Confining the equilibrium size of ¹Σ⁺ in two electrons on charges 1/3, 1, 1/3 and 1/3 (line)

Two electrons move in the continuum around fixed point charges: X(1), X(2), X(3) and X(4) lie on a line in that order, with spacing R. In atomic units Ĥ = h₁ + h₂ + 1/r₁₂ + C/R, with h = −∇²/2 − (1/3)/r_X(1) − 1/r_X(2) − (1/3)/r_X(3) − (1/3)/r_X(4). Here C/R is the centres' exact repulsion, so C is (1/9)/1 + 2·(1/3)/1 + (1/9)/2 + (1/3)/2 + (1/9)/3 ≈ 1.037. The point group is C∞v, of whose rotations about the z axis only multiples of 45° are used to sort the states. E(R) is the lowest level in ¹Σ⁺ (totally symmetric). Where is its minimum, with the shape held fixed?

Bounds are rounded outwards (lower ones down, upper ones up), C is rounded down in the bound for small R, and each chord's constant term comes from its rounded slope. Gaps and percentages come from the printed numbers, and the gaps are rounded up.

At each size, h is replaced by certified lower bounds on its levels, and 1/r₁₂ by the smaller (Q r₁₂ Q)⁻¹ on a set Q of orbital pairs. That is Bazley's lower bound on E, and it also gives a ρ below the next level. A normalized ψ of K correlated Gaussians gives the upper bound λ, with residual r = (Ĥ − λ)ψ. For a shift c that makes Ĥ + c positive, (Ĥ − E)(Ĥ − ρ)/(Ĥ + c) ≥ 0. This weighted form of Temple's inequality puts E within the gap μ(ρ + c)/(ρ − λ) of λ, for a certified μ ≥ ⟨r|(Ĥ + c)⁻¹|r⟩, rounded up far enough to cover the rounding of λ. An uncertified scan with a small basis locates the well and guides the choice of sizes. At R = 1.64, where ρ = −0.520 and c = 2.968:

K | λ | weighted gap
8 | −0.767 | 0.0145·2.448/0.247 ≤ 0.144
16 | −0.7733 | 0.00373·2.448/0.2533 ≤ 0.0361
32 | −0.77469 | 0.000783·2.448/0.25469 ≤ 0.00753
64 | −0.77497 | 0.000121·2.448/0.25497 ≤ 0.00117
128 | −0.775017 | 1.16×10⁻⁵·2.448/0.255017 ≤ 0.000112
256 | −0.7750209 | 1.30×10⁻⁶·2.448/0.2550209 ≤ 0.0000125

The well's lowest upper bound is U = −0.7750209, at R = 1.64. Other sizes, each with its own c, can do with fewer Gaussians where they lie well above that:

R | Bazley | ρ | K | λ | weighted gap | best lower bound L | seconds
0.4 | 0.2249 | 0.805 | 8 | 0.261 | 0.0141·4.613/0.544 ≤ 0.120 | 0.2249 | 5.9
0.9 | −0.6789 | −0.267 | 32 | −0.65846 | 0.000677·2.921/0.39146 ≤ 0.00506 | −0.66352 | 5.7
1.35 | −0.7819 | −0.463 | 64 | −0.765441 | 0.000102·2.549/0.302441 ≤ 0.000860 | −0.766301 | 7.7
1.53 | −0.7894 | −0.501 | 128 | −0.773869 | 1.12×10⁻⁵·2.482/0.272869 ≤ 0.000102 | −0.773971 | 13
1.6 | −0.7901 | −0.513 | 256 | −0.7748696 | 1.17×10⁻⁶·2.459/0.2618696 ≤ 0.0000110 | −0.7748806 | 37
1.625 | −0.7901 | −0.518 | 256 | −0.7749965 | 1.12×10⁻⁶·2.444/0.2569965 ≤ 0.0000107 | −0.7750072 | 37
1.64 | −0.7901 | −0.520 | 256 | −0.7750209 | 1.30×10⁻⁶·2.448/0.2550209 ≤ 0.0000125 | −0.7750334 | 41
1.66 | −0.7901 | −0.524 | 256 | −0.7749971 | 1.13×10⁻⁶·2.432/0.2509971 ≤ 0.0000110 | −0.7750081 | 32
1.685 | −0.7898 | −0.527 | 256 | −0.7748816 | 1.27×10⁻⁶·2.438/0.2478816 ≤ 0.0000125 | −0.7748941 | 38
1.76 | −0.7887 | −0.537 | 256 | −0.7740300 | 1.19×10⁻⁶·2.414/0.2370300 ≤ 0.0000122 | −0.7740422 | 41
1.98 | −0.7851 | −0.563 | 128 | −0.768340 | 1.18×10⁻⁵·2.374/0.205340 ≤ 0.000137 | −0.768477 | 12
2.6 | −0.7574 | −0.598 | 64 | −0.74185 | 0.000119·2.304/0.14385 ≤ 0.00191 | −0.74376 | 6.4
4.5 | −0.6819 | −0.613 | 32 | −0.6702 | 0.000703·2.317/0.0572 ≤ 0.0285 | −0.6819 | 6.1
9.5 | −0.6090 | −0.601 | 8 | −0.587 | no bound | −0.6090 | 5.2

Scaling lengths by R turns R²Ĥ into a kinetic energy plus R times a fixed potential, so R²E is concave and lies above its chords. Between sizes a and b, R²(E − U) is therefore at least its own chord less |U|(R − a)(b − R). Give each size with L > U the reach w = R√((L − U)/|U|), rounded down. By Cauchy–Schwarz, E stays above U between two sizes whose reaches add up to more than the step between them:

R | L − U | w | w + next w, against the step
0.4 | 0.9999209 | 0.454 | 0.795 > 0.5
0.9 | 0.1115009 | 0.341 | 0.484 > 0.45
1.35 | 0.0087199 | 0.143 | 0.1993 > 0.18
1.53 | 0.0010499 | 0.0563 | 0.0778 > 0.07
1.6 | 0.0001403 | 0.0215 | 0.02833 > 0.025
1.625 | 0.0000137 | 0.00683 | —
1.64 | −0.0000125 | no reach | —
1.66 | 0.0000128 | 0.00674 | 0.02824 > 0.025
1.685 | 0.0001268 | 0.0215 | 0.084 > 0.075
1.76 | 0.0009787 | 0.0625 | 0.2435 > 0.22
1.98 | 0.0065439 | 0.181 | 0.703 > 0.62
2.6 | 0.0312609 | 0.522 | 2.072 > 1.9
4.5 | 0.0931209 | 1.55 | 5.94 > 5
9.5 | 0.1660209 | 4.39 | —

For small R, uniting the centres and dropping the electrons' repulsion (1s², charge 2) gives E ≥ −4 + 1.037/R, which is at least −0.55 up to R = 0.3. Its reach there is 0.161, and 0.615 > 0.1 joins it to R = 0.4. Over R ≤ 9.5, then, E is lowest between R = 1.625 and 1.66 (±1.1%), which proves a local minimum. The chords there, rounded down to R²E ≥ 2.0730282 − 2.5350964R and 2.1042341 − 2.5541244R, keep E above −0.775040 and −0.775051, so that minimum is in [−0.775051, −0.7750209]. Reaching R = 9.5 from there costs at least 0.1660209. The minimum is between 0.2194653 and 0.219496 below separated centres with one 1s electron on a charge 1 and one 1s electron on a charge 1/3 (−1/2 − 1/18 = −5/9), a depth known to ±0.0070%. Other ways of breaking up, or of changing shape, may lie lower. Bazley's bounds alone first exceed U at R = 0.9 and 2.6, going outwards.